Ising model on the A15 lattice, with J₁, J₂, J₃, W and h

The infinite A15 lattice has sites (0,0,0), (2,2,2) of type A and (0,2,−1), (2,−1,0), (2,1,0), (0,2,1), (−1,0,2), (1,0,2) of type B, repeated with periods (4,0,0), (0,4,0) and (0,0,4), with metric R² = x² + y² + z². Each site has a spin σ = ±1, and H = Σ J σᵢσⱼ + Σ W σᵢσⱼσₖ − Σ h σᵢ, counting each pair once, with couplings labelled by symmetry class. W acts on every image of the triangle (0,0,0), (2,1,0), (0,2,1) (6 per site).

class | R² | example | pairs per site
1 | 4 | (2,−1,0) to (2,1,0), B–B | 3/4
2 | 5 | (0,0,0) to (2,1,0), A–B | 3
3 | 6 | (2,1,0) to (0,2,1), B–B | 3

Bound the ground-state energy per site, E₀, for (J₁, J₂, J₃, W, h) = (4, 2, 3, −1, 21), (3, 1, 3, −1, 6) and (8, 1, 1, 1, 17).

With spatial averages M = ⟨σ⟩, C = ⟨σᵢσⱼ⟩ and T = ⟨σᵢσⱼσₖ⟩, the energy per site is E = (3/4)J₁C₁ + 3J₂C₂ + 3J₃C₃ + 6WT − (1/4)hM_A − (3/4)hM_B. An inequality that holds in every state of a small cluster can be averaged over all the cluster's symmetry images. That makes it a linear constraint on these moments in any configuration, periodic or not. Below, a, b, c, … are the values on a cluster's sites, in order, and brackets give the classes of their pairs. Each step adds a constraint that the last optimum violates, and minimizes E again. The steps were picked from a wider search, with the final certificate known.

For (4, 2, 3, −1, 21), E = −(21/4)M_A − (63/4)M_B + 3C₁ + 6C₂ + 9C₃ − 6T. Term by term, E ≥ −45 at the moments (M_A, M_B, C₁, C₂, C₃, T) = (1, 1, −1, −1, −1, 1).
On the pair a (2,1,0), b (0,2,1) [types BB; in class 3], L₁ = ⟨(1−a)(1−b)⟩ = 1 − 2M_B + C₃ ≥ 0. It was −2 at the last optimum; now linear programming gives E ≥ −117/4 at (1, 0, −1, −1, −1, 1).
On (0,0,0), (2,1,0) [types AB; in class 2], L₂ = ⟨(1−a)(1−b)⟩ = 1 − M_A − M_B + C₂ ≥ 0. It was −1; now E ≥ −24 at (0, 0, −1, −1, −1, 1).
On the triangle a (0,0,0), b (2,1,0), c (0,2,1) [types ABB; ab, ac in class 2; bc in 3; abc in T], L₃ = ⟨(1−a)(1−b)(1−c)⟩ = 1 − M_A − 2M_B + 2C₂ + C₃ − T ≥ 0. It was −3; now E ≥ −69/4 at (1, 0, −1, 1, −1, 1).
On the sites of L₂, L₄ = ⟨(1−a)(1+b)⟩ = 1 − M_A + M_B − C₂ ≥ 0. It was −1; now E ≥ −63/4 at (1/3, 0, −1, 2/3, −1, 1).
On (2,−1,0), (0,0,0), (2,1,0) [types BAB; ac in 1; ab, bc in 2], ⟨(a−b+c)²⟩ = 3 + 2C₁ − 4C₂ ≥ 1, as the sum is odd, so L₅ = 1 + C₁ − 2C₂ ≥ 0. It was −4/3; now E ≥ −51/4 at (−1, 0, −1, 0, −1, 1).
On the tetrahedron a (2,−1,0), b (2,1,0), c (1,0,2), d (3,0,2) [types BBBB; ab, cd in 1; ac, ad, bc, bd in 3], ⟨(a+b+c+d−1)²⟩ = 5 − 8M_B + 4C₁ + 8C₃ ≥ 1, so L₆ = 1 − 2M_B + C₁ + 2C₃ ≥ 0. It was −2; now E ≥ −177/16 at (1/2, 1/4, 1/2, 3/4, −1/2, 1).
On the tetrahedron a (2,−1,0), b (0,0,0), c (2,1,0), d (1,0,2) [types BABB; ac in 1; ab, bc, bd in 2; ad, cd in 3], ⟨(a−b+c+d−1)²⟩ = 5 + 2M_A − 6M_B + 2C₁ − 6C₂ + 4C₃ ≥ 1, so L₇ = 2 + M_A − 3M_B + C₁ − 3C₂ + 2C₃ ≥ 0. It was −1; now E ≥ −81/8 at (1, 1/2, 0, 1/2, 0, 0).
The certificate is E + 81/8 = 6L₃ + (3/16)L₄ + (3/2)L₅ + (9/16)L₆ + (15/16)L₇, in which no term is negative. From above, a search of periodic cells suggests σ = −1 only at (1,0,−2), (−2,−1,0), (2,5,0), (0,2,1), (3,0,2), (0,−2,3), with periods (4,4,4), (4,−4,4), (−4,4,4) (32-site cell). Per cell 12 of 24, 24 of 96 and 48 of 96 pairs are antiparallel, which matches the optimum, so E₀ = −81/8.
Relative to the ordering energy (a uniformly random configuration’s energy minus this one’s), 81/8, the gap went 344%, 189%, 137%, 70%, 56%, 26%, 9.3%, 0, and dropping one constraint reopens it to 78% (L₃), 1.9% (L₄), 16% (L₅), 11% (L₆) or 9.3% (L₇). The simpler choice of σ = +1 everywhere has moments (1, 1, 1, 1, 1, 1), so the certificate's nonzero term is L₆ = 2, and it lies (9/16)·2 = 9/8 above the lower bound.

For (3, 1, 3, −1, 6), E = −(3/2)M_A − (9/2)M_B + (9/4)C₁ + 3C₂ + 9C₃ − 6T. With L₁ to L₇, E ≥ −57/4 at (1/3, −1, −1, −1/3, −1, 1).
On (2,1,0), (0,2,1), (1,0,2) [types BBB; all pairs in class 3], (a+b+c)² ≥ 1 gives L₈ = 1 + 3C₃ ≥ 0. It was −2; now E ≥ −41/4 at (1/3, −1/3, −1, 0, −1/3, 1).
On the tetrahedron a (0,0,0), b (2,1,0), c (0,2,1), d (1,0,2) [types ABBB; bc, bd, cd in class 3; abc, abd, acd in T], ⟨(1−a)(1−b)(1−c)(1−d) + (1−a)(1+b)(1+c)(1+d)⟩ = 2 − 2M_A + 6C₃ − 6T, so L₉ = 1 − M_A + 3C₃ − 3T ≥ 0. It was −10/3; now E ≥ −29/4 at (−1, −1/3, −1, −1, −1/3, 1/3).
On the sites of L₅, (a+b+c)² ≥ 1 gives L₁₀ = 1 + C₁ + 2C₂ ≥ 0. It was −2; now E ≥ −23/4 at (−1, 1/2, −2/3, −1/6, 1/3, 1).
On (2,−1,0), (2,1,0) [types BB; in class 1], L₁₁ = ⟨(1−a)(1−b)⟩ = 1 − 2M_B + C₁ ≥ 0. It was −2/3, but (−1, 1/3, −1/3, −1/3, 0, 2/3) still reaches −23/4.
On a (2,−1,0), b (0,0,0), c (2,1,0), d (1,0,2), e (3,0,2) [types BABBB], add these lines, whose means follow the arrows:
  −(a + c) − 2(d + e) → −6M_B
  2(ac + de) → 4C₁
  ab + bc → 2C₂
  2(ae + ce) + ad + cd → 6C₃
  −(abd + bcd) → −2T
Over 2⁵ states the least sum is −4, so L₁₂ = 2 − 3M_B + 2C₁ + C₂ + 3C₃ − T ≥ 0. It was −2/3; now E ≥ −65/12 at (−1, 1/9, 1/9, −5/9, −1/3, 1/3).
On (0,0,0), (2,1,0), (0,2,1) [types ABB; ab, ac in 2; bc in 3], (a+b+c)² ≥ 1 gives L₁₃ = 1 + 2C₂ + C₃ ≥ 0. It was −4/9; now E ≥ −21/4 at (−1, 1/3, 1/3, −1/3, −1/3, 1/3).
The certificate is E + 21/4 = (9/16)L₃ + (1/8)L₈ + (23/16)L₉ + (9/8)L₁₂ + (3/8)L₁₃ + (1/2)(1 + M_A). Take σ = −1 only where 3y + z ≡ 0, 1, 3, 4 mod 8 (16-site cell). Per cell 4 of 12, 32 of 48 and 32 of 48 pairs are antiparallel, which matches the optimum, so E₀ = −21/4.
Relative to the ordering energy, 21/4, the gap went 171%, 95%, 38%, 9.5%, 9.5%, 3.2%, 0, and dropping one constraint reopens it to 9.5% (L₃), 79% (L₉), 9.5% (L₁₂) or 3.2% (L₁₃). Dropping just L₈ costs nothing. For general couplings the multipliers are (6h − 9J₁)/16 on L₃, (8J₃ + 16W + h − 3J₁ − 4J₂)/8 on L₈, (J₁ − 32W − 2h)/16 on L₉, 3J₁/8 on L₁₂, (3J₁ + 12J₂ − 3h)/8 on L₁₃ and (−J₁ − 4W)/2 on (1 + M_A). Varying J₂ alone, the proof holds for 3/4 ≤ J₂ ≤ 5/4.

For (8, 1, 1, 1, 17), E = −(17/4)M_A − (51/4)M_B + 6C₁ + 3C₂ + 3C₃ + 6T. With L₁ to L₁₃, E ≥ −65/4 at (1, 0, −1, 0, 0, −1).
On (0,0,0), (2,1,0), (0,2,1) [types ABB; bc in class 3; abc in T], ⟨(1−a)(1−b)(1+c) + (1−a)(1+b)(1−c)⟩ = 2 − 2M_A − 2C₃ + 2T, so L₁₄ = 1 − M_A − C₃ + T ≥ 0. It was −1; now E ≥ −111/8 at (0, 1/2, 0, −1/2, 0, −1).
On the tetrahedron a (2,−1,0), b (0,0,0), c (2,1,0), d (1,0,2) [types BABB], add:
  ac → C₁
  abd + bcd → 2T
Over 2⁴ states the least sum is −1, so L₁₅ = 1 + C₁ + 2T ≥ 0. It was −1; now E ≥ −23/2 at (1/2, 1/2, 0, 0, 0, −1/2).
On a (2,−1,0), b (0,0,0), c (2,1,0), d (0,2,1), e (1,0,2), f (3,0,2), g (2,2,2) [types BABBBBA], add:
  −(b + g) → −2M_A
  −4(c + e) − 6(a + f) → −20M_B
  4(ac + ef) → 8C₁
  2(ab + fg) + bc + eg − (be + cg) → 4C₂
  6ce + 4af + 2(ae + cf) → 14C₃
  2(abe + bcd + bde + cdg + cfg + deg) + bce + ceg → 14T
Over 2⁷ states the least sum is −14, so L₁₆ = 7 − M_A − 10M_B + 4C₁ + 2C₂ + 7C₃ + 7T ≥ 0. It was −2; now E ≥ −87/8 at (3/4, 1/4, −1/2, 0, 0, −1/4).
The certificate is E + 87/8 = (19/8)L₂ + (19/16)L₆ + (39/16)L₁₁ + (25/16)L₁₄ + (9/8)L₁₅ + (5/16)L₁₆. Take σ = −1 only at (0,2,−3), (4,2,−3), (3,0,−2), (−1,4,−2), (3,4,−2), (4,−2,−1), (0,6,−1), (2,−3,0), (6,−1,0), (0,0,0), (−2,3,0), (2,3,0), (6,3,0), (2,7,0), (4,2,1), (−3,0,2), (3,0,2), (7,0,2), (−6,2,2), (−3,4,2), (1,4,2), (0,−2,3), (4,−2,3), (0,2,3), (0,6,3), (2,−3,4), (−2,−1,4), (2,1,4), (−2,3,4), (−1,0,6), (3,0,6), (0,2,7), with periods (4,4,4), (8,0,−8), (0,8,−8) (96-site cell). Per cell 60 of 72, 144 of 288 and 144 of 288 pairs are antiparallel, and the moments are (5/6, 1/6, −2/3, 0, 0, −1/6), so −87/8 ≤ E₀ ≤ −32/3. The gap, (5/16)·(2/3) = 5/24, comes from L₁₆ = 2/3. The search did not close it.
Relative to the ordering energy, 32/3, the gap went 52%, 30%, 7.8%, 2.0%, and dropping one constraint widens it to 5.1% (L₆), 48% (L₁₁), 9.2% (L₁₄), 4.6% (L₁₅) or 7.8% (L₁₆). Dropping just L₂ costs nothing. The simpler choice of σ = −1 only at (0,2,−3), (3,0,−2), (1,4,−2), (2,−3,0), (0,0,0), (−6,1,0), (−2,3,0), (2,5,0), (−4,2,1), (−3,0,2), (3,0,2), (6,2,2), (3,4,2), (0,−2,3), (0,2,3), (0,6,3), (2,3,4), (1,0,6), with periods (−4,4,4), (4,8,0), (4,0,8) (64-site cell) has moments (3/4, 1/3, −1/3, 1/12, 1/24, −5/24), so the certificate's nonzero terms are L₆ = 1/12, L₁₅ = 1/4 and L₁₆ = 7/12, and it lies (19/16)·(1/12) + (9/8)·(1/4) + (5/16)·(7/12) = 9/16 above the lower bound.

The searches whose results were kept took 3 s.